The order of the low levels of LiH₆⁷⁺ (line, R = 1.5 bohr)

Two electrons move in the continuum around fixed nuclei: H(1), Li, H(2), H(3), H(4), H(5) and H(6) lie on a line in that order, with spacing R, where R = 1.5. In atomic units Ĥ = h₁ + h₂ + 1/r₁₂, with h = −∇²/2 − 1/r_H(1) − 3/r_Li − 1/r_H(2) − 1/r_H(3) − 1/r_H(4) − 1/r_H(5) − 1/r_H(6). Energies omit the nuclear repulsion, 4·1/1.5 + 2·3/1.5 + 4·1/3 + 3/3 + 3·1/4.5 + 3/4.5 + 2·1/6 + 3/6 + 1/7.5 + 3/7.5 + 1/9 ≈ 11.811. The point group is C∞v, of whose rotations about the z axis only multiples of 45° are used to sort the states. Levels are numbered 1¹Σ⁺, 2¹Σ⁺, … in each sector. How much of their order can be proved?

Bounds are rounded outwards (lower ones down, upper ones up). Gaps come from the printed numbers.

The states of h below −2.23 are counted by the eigenvalues above 1 of its Birman–Schwinger kernel. Expanding that in 1995 Sturmians, with a bound on the rest, shows that eigenvalue number 12 is at most 0.975, so there are only 11: 7×σ + 2×π. Gaussian orbitals |i⟩ approximate those, and 2×π + 7×σ more allow for correlation. Bounds on their residuals prove h ≥ Σ eᵢ|i⟩⟨i| − 2.23(1 − P), where P projects on all 22. These are the main ones used below, with their radius about the centre of charge, their mean inverse distance from each kind of centre (which shows where they sit) and their e:

orbital | √⟨r²⟩ | ⟨1/r_H(1)⟩ | ⟨1/r_Li⟩ | ⟨1/r_H(2)⟩ | ⟨1/r_H(3)⟩ | ⟨1/r_H(4)⟩ | ⟨1/r_H(5)⟩ | ⟨1/r_H(6)⟩ | e
1σ | 2.39 | 0.66 | 2.99 | 0.68 | 0.34 | 0.22 | 0.17 | 0.13 | −6.696
2σ | 1.52 | 0.38 | 0.69 | 1.29 | 0.75 | 0.38 | 0.24 | 0.17 | −3.902
3σ | 2.40 | 0.43 | 0.45 | 0.52 | 0.81 | 0.82 | 0.44 | 0.25 | −3.390
4σ | 3.37 | 0.98 | 0.75 | 0.44 | 0.34 | 0.41 | 0.30 | 0.18 | −3.192
1π | 2.6 | 0.50 | 0.84 | 0.61 | 0.35 | 0.23 | 0.17 | 0.14 | −3.048
5σ | 3.1 | 0.25 | 0.40 | 0.44 | 0.65 | 0.59 | 0.82 | 0.45 | −2.911

Without repulsion a configuration has its bare energy, the sum of its e. A state with an electron outside P is only known to lie above −6.696 − 2.23 = −8.926, a ceiling on every bound from these orbitals. Bazley's projection restores part of the repulsion: by Cauchy–Schwarz, 1/r₁₂ is at least the operator that is (Q r₁₂ Q)⁻¹ on a set Q of configurations and 0 elsewhere, so that replacement lowers every level. Here Q holds all 484 products, and the true Ĥ in the same space gives upper bounds (91 s). Each gap is relative to the level's distance below the one-electron ion at −6.694.

level | leading configuration (uncertified) | its bare energy | lower | upper | gap
1¹Σ⁺ | (1σ)² 96% | −6.696 − 6.696 = −13.392 | −11.837 | −11.663 | 3.5%
1³Σ⁺ | 1σ 2σ 86% | −6.696 − 3.902 = −10.598 | −10.071 | −10.059 | 0.36%
2¹Σ⁺ | 1σ 2σ 76% | −6.696 − 3.902 = −10.598 | −10.041 | −10.022 | 0.57%
2³Σ⁺ | 1σ 3σ 65% | −6.696 − 3.390 = −10.086 | −9.724 | −9.713 | 0.36%
3¹Σ⁺ | 1σ 3σ 54% | −6.696 − 3.390 = −10.086 | −9.698 | −9.678 | 0.67%
3³Σ⁺ | 1σ 5σ 50% | −6.696 − 2.911 = −9.607 | −9.364 | −9.346 | 0.68%
4¹Σ⁺ | 1σ 5σ 53% | −6.696 − 2.911 = −9.607 | −9.333 | −9.308 | 0.96%
4³Σ⁺ | 1σ 4σ 59% | −6.696 − 3.192 = −9.888 | −9.216 | −9.190 | 1.0%
5¹Σ⁺ | 1σ 4σ 63% | −6.696 − 3.192 = −9.888 | −9.136 | −9.067 | 2.9%
1³Π | 1σ 1π 90% | −6.696 − 3.048 = −9.744 | −9.079 | −9.051 | 1.2%
1¹Π | 1σ 1π 79% | −6.696 − 3.048 = −9.744 | −9.034 | −8.991 | 1.9%

The same calculation puts every other level at −8.926 or above, so exactly 5·1 + 1·2 + 4·3 + 1·6 = 25 states lie lower, counting each level's spin and spatial degeneracy. The proved order is 1¹Σ⁺ < 1³Σ⁺ < 2¹Σ⁺ < 2³Σ⁺ < 3¹Σ⁺ < 3³Σ⁺ < 4¹Σ⁺ < 4³Σ⁺ < {5¹Σ⁺, 1³Π} < 1¹Π, with overlapping enclosures in braces. Repulsion puts 4¹Σ⁺ below 5¹Σ⁺, although 1σ 5σ starts 0.281 above 1σ 4σ.

Separate Temple–Lehmann bounds with correlated Gaussians narrow 1¹Σ⁺ to [−11.6771628, −11.6771428] and 1³Σ⁺ to [−10.06286, −10.06073].

Where one configuration makes up at least half of both a triplet and a singlet of the same symmetry, the best of these enclosures test Hund's rule. The means are those of the pure configuration in each spin:

configuration | levels | ⟨r₁₂⟩ | ⟨1/r₁₂⟩ | singlet − triplet | lower level
1σ 2σ | 1³Σ⁺, 2¹Σ⁺ | 1.98, 1.91 | 0.605, 0.698 | [0.01973, 0.04086] | triplet
1σ 3σ | 2³Σ⁺, 3¹Σ⁺ | 3.34, 3.30 | 0.415, 0.464 | [0.015, 0.046] | triplet
1σ 5σ | 3³Σ⁺, 4¹Σ⁺ | 4.41, 4.40 | 0.324, 0.375 | [0.013, 0.056] | triplet
1σ 4σ | 4³Σ⁺, 5¹Σ⁺ | 2.38, 2.33 | 0.588, 0.720 | [0.054, 0.149] | triplet
1σ 1π | 1³Π, 1¹Π | 1.60, 1.49 | 0.748, 0.879 | [0.017, 0.088] | triplet